Boundary terms in a cluster bound for the Kondo lattice model on the sawtooth chain at n = 1/2

Spin-½ electrons move on an infinite one-dimensional lattice with sites A and B in each cell. Each site i also has a localized spin ½, labelled i′. Each cell's bonds, with the far end's cell offset in brackets, are of two types:
  α (base): A–A(1), with t = 1
  β (teeth): A–B, B–A(1), with t = 2
Coordination numbers are 4 for A, and 2 for B.

  H = −Σ_bonds t T_ij + Σ_sites J_K S_i·S_i′,

with T_ij = Σ_σ (c†_iσ c_jσ + h.c.), n_i = n_i↑ + n_i↓ and S_i the spin at i. Here J_K = −4. There are n = 1/2 electrons per site, or 1 per cell, and e is the ground-state energy per site.

Take the cluster A0 A1 B1, with sites numbered 1 to 3 in that order. Sites are named by position, so B1 is site B of cell 1. Which equalities between the means of equivalent operators raise its lower bound on e most, starting from equal weights?

Bounds are rounded outwards (lower ones down, upper ones up). Gaps and percentages come from the printed numbers.

Averaging a ground state over the lattice's symmetries keeps its energy and gives equivalent terms equal means. So if a cluster operator h has the same total coefficient, for each type of term, as one cell of H − μ Σ n_i, then 2e − μ = ⟨h⟩, which is at least the lowest level λ of h over all sectors of particle number and Sᶻ. Each bound has its own best μ, and a cluster's means refer to a mixture of the lowest states of h with the right density. The cluster has the bonds α 12, β 23. Equal weights give
  h = −T_12 − 4 T_23 − 2(S_1·S_1′ + S_2·S_2′) − 4 S_3·S_3′ − μ[0.5(n_1 + n_2) + n_3],
and e ≥ −3.2208 at μ ≈ −5.39. The largest sector has 56 states. Some of the means that should agree are (uncertified)
  S_1·S_1′ 0.017, S_2·S_2′ 0.109;
  n_1 0.098, n_2 0.932.

Upper bounds come from trial states. Uncorrelated sites, filled at random so as to minimize just the on-site terms, have energy −0.5. A Fermi sea among frozen local spins (hardly any net spin) gives e ≤ −2.2841. Matrix-product states of bond dimension 16, 40 and 100 give e ≤ −2.3328, −2.3382 and −2.3400. A gap is the distance from a lower bound to −2.3400, relative to the energy −0.5 + 2.3400 = 1.8400 gained over the uncorrelated sites.

If operators F and G are equivalent in the lattice, a multiple of F − G may be added to h, and the best one forces ⟨F⟩ = ⟨G⟩. We write d_i = n_i↑ n_i↓, X_ij = Σ_σ (c†_iσ c_jσ + h.c.) n_i,−σ and S_ij = ½ c†_i σ c_j + h.c. (σ being the Pauli matrices). For the five types of operator whose means disagree most, among simple ones on up to three orbitals, imposing just the most violated relation gives
  n_2 − n_1, with mean 0.834: e ≥ −2.8481;
  X_21 − X_12, with mean 0.225: e ≥ −3.1338;
  d_2 − d_1, with mean 0.189: e ≥ −2.9952;
  n_2 S_1′·S_2′ − n_1 S_1′·S_2′, with mean 0.101: e ≥ −3.2201;
  S_2·S_2′ − S_1·S_1′, with mean 0.092: e ≥ −3.1586.
Each step below makes such trials and keeps the best, reoptimizing all coefficients. An arrow is a translation, and ~ another symmetry.
step | F | G | their sites | ⟨F⟩, ⟨G⟩ before | both after | lower bound | its rise as a share of the starting gap
1 | n_2 | n_1 | A1 → A0 | 0.932, 0.098 | 0.588 | −2.8481 | 42%
2 | S_1′·S_12 | S_2′·S_12 | A0 A1 ~ A1 A0 | 0.121, 0.035 | 0.053 | −2.8289 | 2.2%
3 | n_2 S_1′·S_2′ | n_1 S_1′·S_2′ | A1 A0 ~ A0 A1 | −0.155, −0.195 | −0.180 | −2.8271 | 0.2%
4 | n_2 S_1·S_2′ | n_1 S_1′·S_2 | A1 A0 ~ A0 A1 | −0.057, −0.073 | −0.068 | −2.8258 | 0.1%
5 | d_1 S_1′·S_2′ | d_2 S_1′·S_2′ | A0 A1 ~ A1 A0 | −0.027, −0.032 | −0.029 | −2.8253 | 0.1%
6 | X_12 | X_21 | A0 A1 ~ A1 A0 | 0.300, 0.284 | 0.289 | −2.8247 | 0.1%

Steps 2, 3, 4, 5 and 6 bring in operators that h did not contain. Rounded to three decimals, the final certificate, at μ = −4.849, adds to h
  1.554(n_2 − n_1) + 0.502(S_1′·S_12 − S_2′·S_12) + 0.3(n_2 S_1′·S_2′ − n_1 S_1′·S_2′) + 0.427(n_2 S_1·S_2′ − n_1 S_1′·S_2) + 0.632(d_1 S_1′·S_2′ − d_2 S_1′·S_2′) + 0.14(X_12 − X_21).
With 0, 1, 2, … electrons the lowest levels are about 0.00, −0.800, −0.800, 0.09, 2.08, 10.07, 19.40. The proved minimum gives e ≥ [−0.8005 − 4.849]/2 ≥ −2.8248. A separate certificate, not shown, has less rounded coefficients, and its own minimum over all particle numbers gives −2.8247.

Optimizing the weights of H's terms imposes 2 relations and gives −2.8353. Whole families (on any orbitals, primed or not) add to that:
family | more relations | lower bound | share of that gap closed
+ S_i·S_j | 1 | −2.8284 | 1.4%
+ S_k·S_ij | 1 | −2.8289 | 1.3%
+ n_k S_i·S_j | 3 | −2.8291 | 1.3%
+ d_i | 1 | −2.8324 | 0.6%
+ X_ij | 1 | −2.8324 | 0.6%
+ d_k S_i·S_j | 3 | −2.8344 | 0.2%
+ the families on up to two orbitals together | 4 | −2.8278 | 1.5%
+ the families on up to three orbitals together | 11 | −2.8246 | 2.2%
The single families' largest mismatches at the optimized weights are S_1′·S_2 −0.017 against S_1·S_2′ −0.097; S_1′·S_12 0.088 against S_2′·S_12 0.050; n_2 S_1′·S_2′ −0.138 against n_1 S_1′·S_2′ −0.220; d_1 0.071 against d_2 0.053; X_12 0.319 against X_21 0.276; d_2 S_1′·S_2′ −0.027 against d_1 S_1′·S_2′ −0.036.
The family n_i d_j, with one relation, gains next to nothing alone and has no row. The last row took <0.1 s from a warm start, and the six chosen relations reach 99.97% of its gain over their starting point.

The gap 0.4846 of the best bound splits among the terms of H by the difference of their uncertified means:
term | coefficient per site | mean in the bound | in the best trial state | part of the gap
S_i·S_i′ on A | −2 | 0.0968 | 0.0784 | 0.037
S_i·S_i′ on B | −2 | 0.0808 | 0.0698 | 0.022
T_ij on α bonds | −0.5 | 1.0372 | 0.6934 | 0.172
T_ij on β bonds | −2 | 0.9754 | 0.8485 | 0.254

Result: −2.8246 ≤ e ≤ −2.3400, a gap of 26%. The lower bound comes from adding the families on up to three orbitals together, by a separate certificate that is not shown. The best mean-field energy found, −2.2841, is too high by 0.0559 to 0.5405.